The mixture A₅B₄C₃ in a one-dimensional trap, with contact forces

Five bosons A of mass 3, four bosons B of mass 2 and three bosons C of mass 1 move in ℝ, each with p²/2m + ½mx² (ħ = ω = 1). A pair at distance r has V = −0.1δ(r) for AA, V = −0.1δ(r) for AB, V = −0.1δ(r) for AC, V = 0.1δ(r) for BB, V = −0.2δ(r) for BC and V = 0.2δ(r) for CC. E is the ground-state energy.

Bounds, including those on the pairs' levels, are rounded outwards (lower ones down, upper ones up). The gap and percentages come from the printed numbers.

The total mass is 15 + 8 + 3 = 26. Post's identity makes H − 1/2 a sum of pair terms ½wp² + ½kr² + V, with k = mm′/26 and w = (m + m′)²/(26mm′). For gδ(r) the lowest level is η√(wk), where 2Γ(¾ − η/2)/Γ(¼ − η/2) = −γ and γ = g/(w³k)^¼.
pair | number | k | w | √(wk) | γ | η | level ≥
AA | 10 | 9/26 | 2/13 | 0.2308 | −0.53072 | 0.1298 | 0.0299
AB | 20 | 3/13 | 25/156 | 0.1923 | −0.5696 | 0.0964 | 0.0185
AC | 15 | 3/26 | 8/39 | 0.1538 | −0.56292 | 0.1022 | 0.0157
BB | 6 | 2/13 | 2/13 | 0.1538 | 0.6500 | 0.7877 | 0.1211
BC | 12 | 1/13 | 9/52 | 0.1154 | −1.4153 | −0.9009 | −0.1040
CC | 3 | 1/26 | 2/13 | 0.07692 | 1.8385 | 1.0607 | 0.0815
So E ≥ 0.5 + 10 × 0.0299 + 20 × 0.0185 + 15 × 0.0157 + 6 × 0.1211 − 12 × 0.1040 + 3 × 0.0815 = 1.1276.

The internal kinetic energy of A₅, B₄ and C₃ can be reshared, since any normalized mix of pᵢ − P/N, pⱼ − P′/N′ and two species' relative momentum is conjugate to r, with P and P′ their total momenta. A share s from N bosons of total mass M gives like pairs w = 4s/M, and n unlike pairs √w = Σ√(s(N − 1)²/Mn) + √((M + M′)²/26MM′n). A gives 0.555 (was 15/26) to AA, 0.313 (was 4/13) to AB and 0.132 (was 3/26) to AC; B gives 0.571 (was 15/26) to AB, 0.126 (was 4/13) to BB and 0.303 (was 3/26) to BC; C gives 0.414 (was 15/26) to AC, 0.52 (was 4/13) to BC and 0.066 (was 3/26) to CC (0.099 s to optimize).
pair | w, rounded down | √(wk) | γ | η | level ≥
AA | 0.555 × 4/15 ≥ 0.14800 | 0.2263 | −0.5464 | 0.1165 | 0.0263
AB | [√(0.313 × 4/75) + √(0.571 × 9/160) + √(529/62400)]² ≥ 0.16039 | 0.1924 | −0.5693 | 0.0967 | 0.0186
AC | [√(0.132 × 16/225) + √(0.414 × 4/45) + √(6/325)]² ≥ 0.18027 | 0.1442 | −0.6202 | 0.0515 | 0.0074
BB | 0.126 × 1/2 ≥ 0.063000 | 0.09845 | 1.2698 | 0.9574 | 0.0942
BC | [√(0.303 × 3/32) + √(0.52 × 1/9) + √(121/7488)]² ≥ 0.28732 | 0.1487 | −0.9677 | −0.3048 | −0.0454
CC | 0.066 × 4/3 ≥ 0.088000 | 0.05818 | 2.795 | 1.1716 | 0.0681
Now E ≥ 0.5 + 10 × 0.0263 + 20 × 0.0186 + 15 × 0.0074 + 6 × 0.0942 − 12 × 0.0454 + 3 × 0.0681 = 1.4707.

From above take exp(−½Σar²), with a = 0.49 for AA, 0.33 for AB, 0.17 for AC, 0.11 for BB, 0.15 for BC and −0.0022 for CC. A pair has ⟨r²⟩ = (1/2)R and ⟨δ⟩ = 1/√(πR), where R is its resistance in a network of conductances a. Modes within A have stiffness 5 × 0.49 + 4 × 0.33 + 3 × 0.17 = 4.28, within B have stiffness 5 × 0.33 + 4 × 0.11 + 3 × 0.15 = 2.54 and within C have stiffness 5 × 0.17 + 4 × 0.15 − 3 × 0.0022 = 1.4434. Energies are rounded up.
pair | R | (1/4)a(1/m + 1/m′) | (1/4)kR | ⟨V⟩ | all such pairs
AA | 2/4.28 ≈ 0.4673 | 0.0817 | 0.0405 | −0.0825 | 0.3970
AB | (4/5)/4.28 + (3/4)/2.54 + 1/7.655 ≈ 0.6128 | 0.0688 | 0.0354 | −0.0720 | 0.6440
AC | (4/5)/4.28 + (2/3)/1.4434 + 1/3.9643 ≈ 0.9010 | 0.0567 | 0.0260 | −0.0594 | 0.3495
BB | 2/2.54 ≈ 0.7874 | 0.0275 | 0.0303 | 0.0636 | 0.7284
BC | (3/4)/2.54 + (2/3)/1.4434 + 1/3.639 ≈ 1.032 | 0.0563 | 0.0199 | −0.1110 | −0.4176
CC | 2/1.4434 ≈ 1.386 | −0.0011 | 0.0134 | 0.0959 | 0.3246
With the centre of mass, E ≤ 2.5259.

So 1.4707 ≤ E ≤ 2.5259. The gap 1.0552 is 20% of the trial state's Σ|⟨V⟩| = 5.16, and resharing closed 25% of Post's. Gaussians of the unrounded widths overshoot the reshared levels by totals of 0.1088 for AA, 0.2046 for AB, 0.1383 for AC, 0.1182 for BB, 0.2869 for BC and 0.1712 for CC, leaving 0.0272 for the trial state's extra kinetic energy and rounding. Attraction wins, as E is below the free 6.

Changing only AB gives:
V for AB | A's share to AB | Post | reshared | upper
0.1δ(r) | 0.143 | 3.677 | 4.159 | 5.130
−0.05δ(r) | 0.227 | 1.987 | 2.367 | 3.219
−0.2δ(r) | 0.475 | −1.221 | −0.656 | 1.000